Boundary terms in a cluster bound for the attractive Hubbard model on a chain with triangles and three sites per cell at n = 3/2

Spin-½ electrons move on an infinite one-dimensional lattice with sites A, B and C in each cell. Each cell's bonds, with the far end's cell offset in brackets, are of four types:
  α: A–B
  β: B–C
  γ: A–A(1)
  δ: A–B(1), B–A(1)
Coordination numbers are 5 for A, 4 for B, and 1 for C.

  H = −Σ_bonds t T_ij + Σ_sites U d_i,

with T_ij = Σ_σ (c†_iσ c_jσ + h.c.), n_i = n_i↑ + n_i↓ and d_i = n_i↑ n_i↓. Here t = 1 and U = −6. There are n = 3/2 electrons per site, or 9/2 per cell, and e is the ground-state energy per site.

Take the cluster A0 B0 C0 A1 B1, with sites numbered 1 to 5 in that order. Sites are named by position, so B1 is site B of cell 1. Which equalities between the means of equivalent operators raise its lower bound on e most, starting from equal weights?

Bounds are rounded outwards (lower ones down, upper ones up). Gaps and percentages come from the printed numbers.

Averaging a ground state over the lattice's symmetries keeps its energy and gives equivalent terms equal means. So if a cluster operator h has the same total coefficient, for each type of term, as one cell of H − μ Σ n_i, then 3e − 4.5μ = ⟨h⟩, which is at least the lowest level λ of h over all sectors of particle number and Sᶻ. Each bound has its own best μ, and a cluster's means refer to a mixture of the lowest states of h with the right density. The cluster has the bonds α 12 45, β 23, γ 14, δ 15 24. Equal weights give
  h = −0.5(T_12 + T_45) − (T_14 + T_15 + T_23 + T_24) − 3(d_1 + d_2 + d_4 + d_5) − 6 d_3 − μ[0.5(n_1 + n_2 + n_4 + n_5) + n_3],
and e ≥ −5.1843 at μ ≈ −1.76. The largest sector has 100 states. Some of the means that should agree are (uncertified)
  d_1 0.472, d_4 0.415;
  d_2 0.524, d_5 0.798;
  T_12 0.164, T_45 0.083;
  T_15 0.729, T_24 1.161;
  n_1 1.113, n_4 1.049;
  n_2 1.227, n_5 1.697.

Upper bounds come from trial states. Uncorrelated sites, filled at random so as to minimize just the on-site terms, have energy −4.5. A BCS state (on-site pair amplitudes up to 0.41) gives e ≤ −4.8819. Matrix-product states of bond dimension 16, 40 and 100 give e ≤ −4.8940, −4.9126 and −4.9149. A gap is the distance from a lower bound to −4.9149, relative to the energy −4.5 + 4.9149 = 0.4149 gained over the uncorrelated sites.

If operators F and G are equivalent in the lattice, a multiple of F − G may be added to h, and the best one forces ⟨F⟩ = ⟨G⟩. We write Y_ij = Σ_σ (c†_iσ c_jσ + h.c.)(n_i,−σ − n_j,−σ)². For the five types of operator whose means disagree most, among simple ones on up to three orbitals, imposing just the most violated relation gives
  n_5 T_24 − n_2 T_15, with mean 1.065: e ≥ −5.1793;
  n_1 n_5 − n_2 n_4, with mean 0.908: e ≥ −5.1813;
  n_1 n_4 n_5 − n_1 n_2 n_4, with mean 0.869: e ≥ −5.1803;
  n_1 n_2 n_5 − n_2 n_4 n_5, with mean 0.710: e ≥ −5.1832;
  d_5 T_24 − d_2 T_15, with mean 0.543: e ≥ −5.1791.
Each step below makes such trials and keeps the best, reoptimizing all coefficients. An arrow is a translation, and ~ another symmetry.
step | F | G | their sites | ⟨F⟩, ⟨G⟩ before | both after | lower bound | its rise as a share of the starting gap
1 | d_5 T_24 | d_2 T_15 | B1 B0 A1 ~ B0 A0 B1 | 0.940, 0.397 | 0.658 | −5.1791 | 1.9%
2 | n_4 n_5 | n_1 n_2 | A1 B1 → A0 B0 | 1.811, 1.295 | 1.542 | −5.1770 | 0.8%
3 | n_1 n_2 n_5 | n_2 n_4 n_5 | A0 B0 B1 ~ B0 A1 B1 | 1.825, 1.728 | 1.772 | −5.1767 | 0.1%
4 | n_5 T_14 | n_2 T_14 | B1 A0 A1 ~ B0 A0 A1 | 1.365, 1.293 | 1.324 | −5.1764 | 0.1%
5 | n_1 d_5 | n_4 d_2 | A0 B1 ~ A1 B0 | 0.581, 0.560 | 0.570 | −5.1763 | 0.04%
6 | n_2 n_4 | n_1 n_5 | B0 A1 ~ A0 B1 | 1.284, 1.264 | 1.269 | −5.1750 | 0.5%
7 | Y_15 | Y_24 | A0 B1 ~ B0 A1 | 0.917, 0.879 | 0.891 | −5.1729 | 0.8%
8 | d_4 T_25 | d_1 T_25 | A1 B0 B1 ~ A0 B0 B1 | −0.134, −0.174 | −0.148 | −5.1716 | 0.5%
9 | d_1 T_24 | d_4 T_15 | A0 B0 A1 ~ A1 A0 B1 | 0.461, 0.446 | 0.455 | −5.1713 | 0.1%

At step 6 the largest mismatch, 0.042 between n_4 T_15 and n_1 T_24, would have gained 0.0002, against 0.0013 for the one kept. Steps 1, 2, 3, 4, 5, 6, 7, 8 and 9 bring in operators that h did not contain. Rounded to three decimals, which removes step 4, the final certificate, at μ = −1.777, adds to h
  0.062(d_5 T_24 − d_2 T_15) + 0.084(n_4 n_5 − n_1 n_2) + 0.051(n_1 n_2 n_5 − n_2 n_4 n_5) + 1.409(n_1 d_5 − n_4 d_2) + 0.698(n_2 n_4 − n_1 n_5) + 0.305(Y_15 − Y_24) + 0.169(d_4 T_25 − d_1 T_25) + 0.081(d_1 T_24 − d_4 T_15).
With 0, 1, 2, … electrons the lowest levels are about 0.00, −1.26, −3.80, −4.21, −6.44, −6.40, −7.517, −7.517, −7.518, −7.44, −7.34. The proved minimum gives e ≥ [−7.5177 − 1.777 × 4.5]/3 = −5.1714. A separate certificate, not shown, has less rounded coefficients, and its own minimum over all particle numbers gives −5.1713.

Optimizing the weights of H's terms imposes 6 relations and gives −5.1743. Whole families, with S_i the spin at i, P_ij = c†_i↑ c†_i↓ c_j↓ c_j↑ + h.c., X_ij = Σ_σ (c†_iσ c_jσ + h.c.) n_i,−σ, S_ij = ½ c†_i σ c_j + h.c. (σ being the Pauli matrices) and R_kij = c†_k↑ c†_k↓ (c_i↓ c_j↑ + c_j↓ c_i↑) + h.c., add to that:
family | more relations | lower bound | share of that gap closed
+ S_i·S_j | 2 | −5.1710 | 1.3%
+ S_k·S_ij | 6 | −5.1715 | 1.1%
+ d_k T_ij | 6 | −5.1719 | 0.9%
+ n_i d_j | 6 | −5.1719 | 0.9%
+ X_ij | 6 | −5.1720 | 0.9%
+ R_kij | 6 | −5.1720 | 0.9%
+ n_k T_ij | 6 | −5.1721 | 0.8%
+ d_k S_i·S_j | 6 | −5.1731 | 0.5%
+ n_k S_i·S_j | 6 | −5.1731 | 0.5%
+ n_i n_j | 2 | −5.1732 | 0.4%
+ d_i d_j | 2 | −5.1733 | 0.4%
+ n_k n_i n_j | 2 | −5.1733 | 0.4%
+ P_ij | 2 | −5.1735 | 0.3%
+ the families on up to two orbitals together | 22 | −5.1708 | 1.3%
+ the families on up to three orbitals together | 60 | −5.1707 | 1.4%
The first eight families' largest mismatches at the optimized weights are S_2·S_4 −0.078 against S_1·S_5 −0.082; S_5·S_12 0.069 against S_2·S_45 0.063; d_1 T_24 0.481 against d_4 T_15 0.440; n_4 d_5 0.706 against n_1 d_2 0.679; X_41 0.386 against X_14 0.374; R_415 −0.130 against R_124 −0.188; n_1 T_24 1.105 against n_4 T_15 1.029; d_5 S_2·S_4 −0.056 against d_2 S_1·S_5 −0.059.
The family Y_ij, with two relations, gains next to nothing alone and has no row. The last row took 0.3 s from a warm start, and the nine chosen relations reach 96% of its gain over their starting point.

The gap 0.2558 of the best bound splits among the terms of H by the difference of their uncertified means:
term | coefficient per site | mean in the bound | in the best trial state | part of the gap
d_i on A | −2 | 0.4075 | 0.4847 | −0.154
d_i on B | −2 | 0.6804 | 0.6503 | 0.060
d_i on C | −2 | 0.9832 | 0.9669 | 0.033
T_ij on α bonds | −1/3 | 0.1295 | 0.4048 | −0.092
T_ij on β bonds | −1/3 | 0.1780 | 0.2494 | −0.024
T_ij on γ bonds | −1/3 | 0.8639 | 0.4137 | 0.150
T_ij on δ bonds | −2/3 | 0.9570 | 0.5329 | 0.283

Result: −5.1707 ≤ e ≤ −4.9149, a gap of 62%. The lower bound comes from adding the families on up to three orbitals together, by a separate certificate that is not shown. The best mean-field energy found, −4.8819, is too high by 0.0330 to 0.2888.